Two electrons on a ring with a barrier

Two electrons (ħ = m = 1) move in the continuum on a ring of circumference 12, with −6 ≤ x ≤ 6, in the potential v(x) = χ[−0.5, 0.5], where χ is 1 on its interval and 0 elsewhere. They have the softened Coulomb repulsion w(r) = 0.5/√(r² + 0.0625) along the chord r = (12/π)|sin(πΔx/12)|. E is the lowest singlet without flux. What does a flux Φ of half a quantum do?

Bounds, including those on w and one-electron levels, are rounded outwards (lower ones down, upper ones up). Gaps come from the printed numbers.

The lowest one-electron levels are:
Φ | orbital | free wavenumber | energy to first order in v | certified at least
0 | 1 | 0 | 0 + 0.083 | 0.027
0 | 2, 3 | ±(1/6)π | 0.137 + 0.083 ± 0.080 | 0.140, 0.251
0 | 4, 5 | ±(1/3)π | 0.548 + 0.083 ± 0.069 | 0.560, 0.702
½ | 1, 2 | ±(1/12)π | 0.034 + 0.083 ± 0.082 | 0.035, 0.111
Dropping w gives E ≥ 2 × 0.027 = 0.054, and w ≥ w(12/π) ≥ 0.130 raises that to 0.184.

A preliminary trial state gives E ≤ 0.3. Bazley's inequality w ≥ P[P(w + c)⁻¹P]⁻¹P − c holds for any projection P and shift c > 0. If P keeps the orbital products with energy under the cutoff 0.3 + c, all others stay at or above 0.3, and a finite matrix gives the bound. For the orbitals (1,1) alone, ⟨w⟩ ≈ 0.405 would become 1/2.137 − 0.2 ≈ 0.268 at c = 0.2. The cutoff 0.5 keeps five singlets and gives 0.293. The best trial state's main configurations in the first eight orbitals have these uncertified weights.
orbitals | energy | in that matrix's lowest state | in the best trial state
(1,1) | 2 × 0.027 = 0.054 | 0.7830 | 0.7274
(2,2) | 2 × 0.140 = 0.280 | 0.1501 | 0.1730
(1,3) | 0.027 + 0.251 = 0.278 | 0.0669 | 0.0798
(3,3) | 2 × 0.251 = 0.502 | left out | 0.0169
(2,4) | 0.140 + 0.560 = 0.700 | left out | 0.0015
(4,4) | 2 × 0.560 = 1.120 | left out | 0.0006
(5,5) | 2 × 0.702 = 1.404 | left out | 0.0003
all others | – | under 0.0005 | 0.0005

Rayleigh–Ritz gives upper bounds, and gaps are relative to w's effect, 0.244.
c | cutoff | states | lower | upper | gap | time
0.2 | 0.5 | 5 | 0.293 | 0.311 | 7.4% | 20 ms
1 | 1.3 | 15 | 0.2965 | 0.2989 | 0.98% | 30 ms
3 | 3.3 | 38 | 0.29739 | 0.29794 | 0.23% | 40 ms
10 | 10.3 | 125 | 0.297632 | 0.297696 | 0.026% | 60 ms
30 | 30.3 | 351 | 0.297657 | 0.297668 | 0.0045% | 0.18 s
So 0.297657 ≤ E ≤ 0.297668. The trial state has ⟨w⟩ ≈ 0.175 and largest natural occupations 1.591, 0.349, 0.058, 0.001.

The same method encloses the other states.
state | bound without w | main orbitals and weight | lower | upper | minus E
lowest triplet at Φ = 0 | 0.167 | (1,2), 99% | 0.3291577 | 0.3291673 | [0.0314897, 0.0315103]
lowest singlet at Φ = ½ | 0.070 | (1,1), 63% | 0.3191194 | 0.3191272 | [0.0214514, 0.0214702]
lowest triplet at Φ = ½ | 0.146 | (1,2), 99% | 0.308375 | 0.308389 | [0.010707, 0.010732]
The flux raises the ground state by between 0.010707 and 0.010732. The ground state is a singlet at Φ = 0 and a triplet at Φ = ½.

Other repulsions give:
w | ground state at Φ = 0 | at Φ = ½ | shift
0.05/√(r² + 0.0625) | singlet [0.09314, 0.09315] | singlet [0.11035, 0.11036] | [0.01720, 0.01722]
0.125/√(r² + 0.0625) | singlet [0.13999, 0.14001] | singlet [0.15994, 0.15996] | [0.01993, 0.01997]
0.25/√(r² + 0.0625) | singlet [0.20158, 0.20160] | singlet [0.22322, 0.22324] | [0.02162, 0.02166]
0.75/√(r² + 0.0625) | singlet [0.38113, 0.38115] | triplet [0.38622, 0.38623] | [0.00507, 0.00510]